Casimir bounds for Fe₁₃ as a pair of 6-rings joined through a linking site

All 13 sites are Fe³⁺ (s = 5/2). H = Σ J Sᵢ·Sⱼ over 14 bonds (model values, cm⁻¹):
J = 30 on 1–13, 7–13
J = 10 on 1–2, 1–6, 2–3, 3–4, 4–5, 5–6, 7–8, 7–12, 8–9, 9–10, 10–11, 11–12
Bound E₀, the lowest of its 1.3×10¹⁰ energies, by splitting H into solvable pieces.

Bounds are rounded outwards (lower ones down, upper ones up). Gaps, the slack and its shares come from the printed numbers.

If H is a sum of pieces, E₀ is at least the sum of their lowest eigenvalues. S(A) sums the spins on the sites A, so S(A)² = Σ s(s+1) + 2Σ Sᵢ·Sⱼ. Two such spins of sizes a and b, coupled to c (written a ⊗ b → c), have S(A)·S(B) = [c(c+1) − a(a+1) − b(b+1)]/2. Images are under the 8 symmetries generated by (8 12)(9 11), (2 6)(3 5) and (1 7)(2 8)(3 9)(4 10)(5 11)(6 12).

Minimizing each bond, E₀ ≥ −12×10×(5/2)×(5/2 + 1) − 2×30×(5/2)×(5/2 + 1) = −1575. That would need S₁·S(2,6,13) = −3×8.75 = −26.25, below its minimum −21.25.

A star is a site with some of its neighbours. A linear program shares the couplings among stars:
  10 S₁·S(2,6,13) ≥ −10×(5/2)×(15/2 + 1) = −212.5; likewise S₇·S(8,12,13)
  10 S₃·S(2,4) ≥ −10×(5/2)×(5 + 1) = −150; likewise S₅·S(4,6), S₉·S(8,10) and S₁₁·S(10,12)
  20 S₁₃·S(1,7) ≥ −20×(5/2)×(5 + 1) = −300
Pairs in several pieces get their full J: 20 + 10 = 30 on 1–13 (and pairs equivalent by symmetry). So E₀ ≥ −2×212.5 − 4×150 − 300 = −1325.

Any state's mean energy bounds E₀ from above. A collinear state with 2, 4, 6, 8, 10, 12, 13 down satisfies every bond and gives −2×187.5 − 12×62.5 = −1125. In a coupled state Sᵢ acts as gᵢS(A) (projection theorem), with g = 1 at first. Joining A to B adds the energy K times the product S(A)·S(B), where K = Σ J gᵢgⱼ over the bonds between them:
  Align S(2,4) to 5: g = 1/2.
  Align S(8,12) to 5: g = 1/2.
  Align S(9,11) to 5: g = 1/2.
  S(9,11) with S₁₀, 5 ⊗ 5/2 → 5/2: product (8.75 − 30 − 8.75)/2 = −15, K = 2×10×(1/2) = 10, energy −150; g scales by (30 − 15)/8.75 = 12/7 and −5/7.
  S(8,12) with S(9,10,11), 5 ⊗ 5/2 → 5/2: product (8.75 − 30 − 8.75)/2 = −15, K = 2×10×(1/2)×(6/7) = 60/7, energy −900/7; g scales by (30 − 15)/8.75 = 12/7 and −5/7.
  S(8…12) with S₁₃, 5/2 ⊗ 5/2 → 5: product (30 − 8.75 − 8.75)/2 = 6.25, K = 0, energy 0; g scales by 1/2 and 1/2.
  S₇ with S(8…13), 5/2 ⊗ 5 → 5/2: product (8.75 − 8.75 − 30)/2 = −15, K = 2×10×(3/7) + 30×(1/2) = 165/7, energy −2475/7; g scales by (8.75 − 15)/8.75 = −5/7 and 12/7.
  S(2,4) with S₃, 5 ⊗ 5/2 → 5/2: product (8.75 − 30 − 8.75)/2 = −15, K = 2×10×(1/2) = 10, energy −150; g scales by (30 − 15)/8.75 = 12/7 and −5/7.
  S(2,3,4) with S₆, 5/2 ⊗ 5/2 → 5: product (30 − 8.75 − 8.75)/2 = 6.25, K = 0, energy 0; g scales by 1/2 and 1/2.
  S(2,3,4,6) with S₅, 5 ⊗ 5/2 → 5/2: product (8.75 − 30 − 8.75)/2 = −15, K = 10×(3/7) + 10×(1/2) = 65/7, energy −975/7; g scales by (30 − 15)/8.75 = 12/7 and −5/7.
  S(2…6) with S(7…13), 5/2 ⊗ 5/2 → 5: product (30 − 8.75 − 8.75)/2 = 6.25, K = 0, energy 0; g scales by 1/2 and 1/2.
  S₁ with S(2…13), 5/2 ⊗ 5 → 5/2: product (8.75 − 8.75 − 30)/2 = −15, K = 10×(18/49) + 10×(3/7) + 30×(3/7) = 1020/49, energy −15300/49.
So E₀ ≤ −2×150 − 900/7 − 2475/7 − 975/7 − 15300/49 = −60450/49, with S = 5/2.

method | certified E₀ | relative gap to −1280.8
14 bonds | ≥ −1575.0 | 23%
+ 19 stars | ≥ −1325.0 | 3.5%
+ mixtures of S(A)², S(B)², S(A)·S(B) on pairs, ≤ 6 connected sites, stars or bicliques (0.2 s) | ≥ −1325.0 | 3.5%
SDP, ⟨O†O⟩ ≥ 0 for O linear in the spins (23 moments, <0.1 s) | ≥ −1575.1 | 23%
SDP, O quadratic (632 moments, 0.8 s) | ≥ −1284.1 | 0.26%
collinear | ≤ −1125.0 | 12%
coupled | ≤ −1233.6 | 3.7%
matrix-product state (80 multiplets kept, S = 5/2, 3 s) | ≤ −1280.8 | 0

Uncertified ⟨Sᵢ·Sⱼ⟩, averaged over images, in the matrix-product state (coupled state in brackets): −6.49 (−6.20) on 1–2, −7.30 (−6.96) on 1–13, −7.35 (−6.96) on 2–3, −7.23 (−7.23) on 3–4. The last split's slack, −1280.8 + 1325 = 44.2, divides among its pieces by how far their means in that state (from unrounded correlations) exceed their minima:
piece | mean | minimum | share with images
10 S₁·S(2,6,13) | −202.7 | −212.5 | 44%
10 S₃·S(2,4) | −145.86 | −150 | 37%
20 S₁₃·S(1,7) | −291.9 | −300 | 18%
Rounding makes the shares total 99%.